Stark shift of isobutyryl fluoride at 1 kV/cm

Treat isobutyryl fluoride (SMILES CC(C)C(=O)F), with the dihedral O–C–C–H near 120°, as a rigid rotor with principal axes a, b and c, ignoring nuclear spin and any torsion or inversion (whose tunnelling can average away a component of a real dipole). Its calculated dipole (B3LYP/def2-SVPD) is 2.77 D along the a axis, 1.24 D along the b axis and 0.74 D along the c axis. With no angular momentum about the field, a state is a function of the field's direction n = (x, y, z) in the frame (a, b, c). In GHz, with its rounded rotational constants, a coupling of 0.5034 per D·kV/cm and L = −i n×∇ on the unit sphere,

H = 4.84 L_x² + 3.16 L_y² + 2.14 L_z² − 1.39x − 0.62y − 0.37z.

Bound its lowest eigenvalue E, and how well 1 kV/cm orients the dipole. All claims are about this model, not about experiment.

Bounds, including derived ones and any figure marked "at least", are rounded outwards (lower ones down, upper ones up), and the field term's minimum is rounded down. Gaps and percentages come from the printed bounds.

The field term alone gives E ≥ −1.56634. To use the kinetic energy, take Barta's bound E ≥ min Hψ/ψ with ψ = exp(k·n). The linear part of this local energy is (5.3k_x − 1.39)x + (6.98k_y − 0.62)y + (8k_z − 0.37)z, and the rest is −4.84(n×k)_x² − 3.16(n×k)_y² − 2.14(n×k)_z². Cancelling the linear part, with k ≈ (0.262, 0.0888, 0.0462), proves E ≥ −0.264. The better choice k = (0.24, 0.083, 0.0436) has

Hψ/ψ ≈ −0.118x − 0.04066y − 0.0212z − 0.02075x² + 0.08526xy + 0.06613xz − 0.13246y² + 0.03503yz − 0.21536z².

Add 0.2223(x² + y² + z² − 1), which is zero, and complete the squares:

0.2016(x + 0.2115y + 0.1641z − 0.2927)² + 0.08082(y + 0.1302z − 0.09715)² + 0.0001467(z + 0.6926)² − 0.2404.

Done in exact fractions, this gives E ≥ −0.2405.

From above, k = (0.257, 0.087, 0.046) has |⟨n⟩| = coth 2|k| − 1/(2|k|) = 0.1798639, with |k| = 0.2751981, and energy (0.1798639/0.2751981)(2.65·0.257² + 3.49·0.087² + 4·0.046² − 1.39·0.257 − 0.62·0.087 − 0.37·0.046). Hence E ≤ −0.14266.

For a convergent ladder, keep the spherical harmonics up to J, and within the rest replace the field term by its minimum, about −1.56634. That lowers H and leaves only shell J + 1 coupled; higher shells lie above 2.14(J + 2)(J + 3) − 1.56634. At J = 0 the coupled levels solve E = −1.39²/[3(3.734 − E)] − 0.62²/[3(5.414 − E)] − 0.37²/[3(6.434 − E)], and the bound is the least of all these.

J | lower | Ritz (upper) | gap/|E| | time
0 | −0.20 | 0 | 140% | 4 ms
1 | −0.1430 | −0.1419 | 0.77% | 5 ms
2 | −0.1428975 | −0.1428962 | 0.00091% | 6 ms
3 | −0.14289739 | −0.14289738 | 7.0×10⁻⁶% | 6 ms

So the exponentials miss E by 68% from below and 0.17% from above, and the ladder passes them at J = 0 and J = 2. Second-order perturbation theory, −(1.39²/5.3 + 0.62²/6.98 + 0.37²/8)/3 = −0.14558, is too low by at least 0.0026. Harmonic libration about the field, with quanta 2.659 and 3.291, gives half their sum less 1.56634, or 1.4087, too high by at least 1.5. Taken alone, the dipole along a gives [−0.11956, −0.11955], the dipole along b gives [−0.018323, −0.018322] and the dipole along c gives [−0.0057013, −0.0057012]; their sum is too low by at least 0.00067.

E is concave in the field, and its slope against the relative field is −√(1.39² + 0.62² + 0.37²)⟨cos⟩, for the angle between dipole and field. At 0.99 and 1.01 kV/cm it is at least −0.140104 and −0.145717, against at most −0.142897 midway. So (−0.140104 + 0.142897)/0.01 ≤ √(1.39² + 0.62² + 0.37²)⟨cos⟩ ≤ (−0.142897 + 0.145717)/0.01, and for isobutyryl fluoride ⟨cos⟩ lies in [0.1783, 0.1801]. The last Ritz state has ⟨n⟩ = (0.168, 0.057, 0.03), uncertified, for a dipole along (0.887, 0.396, 0.236). The next eigenvalue of this H, 5.3 above E without a field, lies in [5.359637, 5.359638] by the last row's matrices, which is 5.50253 to 5.50254 above it.

Gaps and ratios use the printed bounds unless stated. Intermediate decimals and uncertified values are each rounded from full precision, but the libration estimate uses the printed ones. The comparisons with E use the table's best bounds, which are tighter than the worked exponentials'.